A stack of six layers of electrons and holes

Fermions with the Coulomb interaction fill parallel planes, each with density 1/(πr_s²) and a neutralizing background in that plane, with no tunnelling. In Hartree units, we bound the ground-state energy per particle, ε, for d = 6, 20 and 40.

Layer | Height z | Charge | r_s | Flavours | Principal masses
1 | 0 | −1 | 20 | 2 | 5, 20
2 | d | −1 | 20 | 2 | 0.5
3 | 3d | −1 | 15 | 6 | 5
4 | 4d | 1 | 15 | 6 | 2, 10
5 | 5d | 1 | 15 | 1 | 0.5, 4.5
6 | 6d | −1 | 15 | 1 | 5, 10

Bounds on ε are rounded outwards (lower ones down, upper ones up). Gaps and the trial's gain come from the printed numbers.

A layer with ν flavours has kinetic energy at least t = 1/(ν m r_s²), and its Fermi sea has the exchange energy −8/(3π√ν r_s), with m the masses' geometric mean and exchange reduced by the ellipse. From above, each layer is independently a sea, a polarized sea or a crystal (a polarized determinant of Gaussians on a triangular lattice). Let x be its share of the particles.

Layer | Share x | t | Exchange | Best state | Kinetic | Potential
1 | 9/82 | 0.000125 | −0.0291 | crystal | 0.00195 | −0.05365
2 | 9/82 | 0.00250 | −0.0300 | crystal | 0.00866 | −0.04871
3 | 16/82 | 0.000148 | −0.0231 | crystal | 0.00339 | −0.07004
4 | 16/82 | 0.000166 | −0.0222 | crystal | 0.00437 | −0.06939
5 | 16/82 | 0.00296 | −0.0526 | crystal | 0.00855 | −0.06495
6 | 16/82 | 0.000629 | −0.0562 | crystal | 0.00300 | −0.07064
So Σxt = 0.00105 and ε ≤ −0.0599.

From below (Onsager, Lieb–Narnhofer), smear each charge of layer i, and its background, over a ball of radius Rᵢ, and let zᵢⱼ be the layers' distances. By Newton's theorem that can only lower repulsion, and leaves attraction alone if Rᵢ + Rⱼ ≤ zᵢⱼ. The smeared energy is positive, once the self-energies 3x/(5R) are added. A sheet's potential is −2πn|z|, so unsmearing the backgrounds costs xᵢ⟨|zᵢⱼ + h − h′| − zᵢⱼ⟩/r_s,j² for each ordered pair of layers, h and h′ being heights in their balls. Within a layer that's 18xR/(35r_s²). For hollow shells 3/5 and 18/35 become 1/2 and 2/3.

d = 6 | 1 | 2 | 3 | 4 | 5 | 6
R | 15.8 | 14.8 | 3 | 3 | 3 | 3
R/r_s | 0.79 | 0.74 | 0.20 | 0.20 | 0.20 | 0.20
self-energy | 0.00417 | 0.00445 | 0.03902 | 0.03902 | 0.03902 | 0.03902
own background | 0.00223 | 0.00209 | 0.00134 | 0.00134 | 0.00134 | 0.00134
Opposite charges about touch for 2–4 (14.8 + 3 ≤ 18), 3–4 (3 + 3 ≤ 6) and 5–6 (3 + 3 ≤ 6). The overlap 1–2 (15.8 + 14.8 > 6) costs 0.00178 and 2–3 (14.8 + 3 > 12) costs 0.00008. The remaining overlap 1–3 costs less than 0.00001. So ε ≥ 0.00105 − 0.16470 − 0.00968 − 0.00187, which certifies −0.1752.

d = 20 | 1 | 2 | 3 | 4 | 5 | 6
R | 19.3 | 19.3 | 10 | 10 | 10 | 10
R/r_s | 0.97 | 0.97 | 0.67 | 0.67 | 0.67 | 0.67
self-energy | 0.00341 | 0.00341 | 0.01171 | 0.01171 | 0.01171 | 0.01171
own background | 0.00272 | 0.00272 | 0.00446 | 0.00446 | 0.00446 | 0.00446
Opposite charges about touch for 3–4 (10 + 10 ≤ 20) and 5–6 (10 + 10 ≤ 20). The overlap 1–2 (19.3 + 19.3 > 20) costs 0.00023. So ε ≥ 0.00105 − 0.05366 − 0.02328 − 0.00023, which certifies −0.0762.

d = 40 | 1 | 2 | 3 | 4 | 5 | 6
R | 21.6 | 21.6 | 16.2 | 16.2 | 16.2 | 16.2
R/r_s | 1.1 | 1.1 | 1.1 | 1.1 | 1.1 | 1.1
self-energy | 0.00305 | 0.00305 | 0.00723 | 0.00723 | 0.00723 | 0.00723
own background | 0.00305 | 0.00305 | 0.00723 | 0.00723 | 0.00723 | 0.00723
The overlap 1–2 costs less than 0.00001. So ε ≥ 0.00105 − 0.03502 − 0.03502 − 0.00001, which certifies −0.0690.

ε ≥ | d = 6 | d = 20 | d = 40
equal shells | −0.1737 (R = 3) | −0.0758 (R = 10) | −0.0722 (R = 13.7)
unequal shells | −0.1515 | −0.0742 | −0.0718
unequal balls | −0.1752 | −0.0762 | −0.0690
best gap/0.0610, the trial's gain over Σxt | 150% | 23% | 15%